Kerr modes with frequency doubling on an infinite chain with third-neighbour bonds

The a are boson annihilation operators, with no limit on the numbers n = a†a. H is the sum of h over all shifts of the site numbers. Enclose the ground-state energy per site, e₀, for
  (a) h = 3a₁†²a₁² − (6a₁ + 4a₂†²a₁ + a₄†²a₁ + h.c.)
  (b) h = −2a₁†a₁ + 3a₁†²a₁² − (12a₁ + 3a₂†²a₁ + 3a₄†²a₁ + h.c.)
  (c) h = a₁†²a₁² − (6a₁ + a₂†²a₁ + a₄†²a₁ + h.c.)
  (d) h = 4a₁†a₁ + 3a₁†²a₁² − (a₂†²a₁ + 6a₄†²a₁ + h.c.)

Bounds are rounded outwards (lower ones down, upper ones up). Percentages come from the rounded numbers as printed.

(a) With |A|² = A†A, put each term that changes the n's into a square:
  (4/3)|3a₁ − a₂²|² = 12a₁†a₁ + (4/3)a₂†²a₂² − (4a₂†²a₁ + h.c.)
  (1/3)|3a₁ − a₄²|² = 3a₁†a₁ + (1/3)a₄†²a₄² − (a₄†²a₁ + h.c.)
  (3/5)|−5 + 2a₁|² = 15 + (12/5)a₁†a₁ − (6a₁ + h.c.)
Since a†²a² = n(n − 1), what is left, up to shifts, is −15 and a function of each whole number n:
  (4/3)n₁(n₁ − 1) − (87/5)n₁ ≥ −329/5, at n₁ = 7
The squares are nonnegative, so adding all this gives e₀ ≥ −404/5 = −80.8.

For an upper bound, take coherent states with α = (2.5) in every cell, which replace each a and a† by its α. Then ⟨h⟩ = 3·39.0625 − 12·2.5 − 8·15.625 − 2·15.625 = −69.0625.

Hence −80.8 ≤ e₀ ≤ −69.0625, a gap of 17% of the trial energy's depth below the vacuum (at 0).

(b) Take
  |3a₁ − a₂²|² = 9a₁†a₁ + a₂†²a₂² − (3a₂†²a₁ + h.c.)
  |3a₁ − a₄²|² = 9a₁†a₁ + a₄†²a₄² − (3a₄†²a₁ + h.c.)
  (6/7)|−7 + 2a₁|² = 42 + (24/7)a₁†a₁ − (12a₁ + h.c.)
What is left, up to shifts, is −42 and
  n₁(n₁ − 1) − (164/7)n₁ ≥ −1044/7, at n₁ = 12
So e₀ ≥ −1338/7 ≥ −191.1429.

For an upper bound, take coherent states with α = (3.2) in every cell. Then ⟨h⟩ = −2·10.24 + 3·104.8576 − 24·3.2 − 6·32.768 − 6·32.768 = −175.9232.

Hence −191.1429 ≤ e₀ ≤ −175.9232, a gap of 8.7% of the trial energy's depth below the vacuum (at 0).

(c) Take
  (1/3)|3a₁ − a₂²|² = 3a₁†a₁ + (1/3)a₂†²a₂² − (a₂†²a₁ + h.c.)
  (1/3)|3a₁ − a₄²|² = 3a₁†a₁ + (1/3)a₄†²a₄² − (a₄†²a₁ + h.c.)
  (3/7)|−7 + 2a₁|² = 21 + (12/7)a₁†a₁ − (6a₁ + h.c.)
What is left, up to shifts, is −21 and
  (1/3)n₁(n₁ − 1) − (54/7)n₁ ≥ −340/7, at n₁ = 12
So e₀ ≥ −487/7 ≥ −69.5715.

For an upper bound, take coherent states with α = (3.2) in every cell. Then ⟨h⟩ = 104.8576 − 12·3.2 − 2·32.768 − 2·32.768 = −64.6144.

Hence −69.5715 ≤ e₀ ≤ −64.6144, a gap of 7.7% of the trial energy's depth below the vacuum (at 0).

(d) Take
  (1/3)|3a₁ − a₂²|² = 3a₁†a₁ + (1/3)a₂†²a₂² − (a₂†²a₁ + h.c.)
  2|3a₁ − a₄²|² = 18a₁†a₁ + 2a₄†²a₄² − (6a₄†²a₁ + h.c.)
What is left, up to shifts, is
  (2/3)n₁(n₁ − 1) − 17n₁ ≥ −117, at n₁ = 13
So e₀ ≥ −117.

For an upper bound, take coherent states with α = (3.2) in every cell. Then ⟨h⟩ = 4·10.24 + 3·104.8576 − 2·32.768 − 12·32.768 = −103.2192.

Hence −117 ≤ e₀ ≤ −103.2192, a gap of 13% of the trial energy's depth below the vacuum (at 0).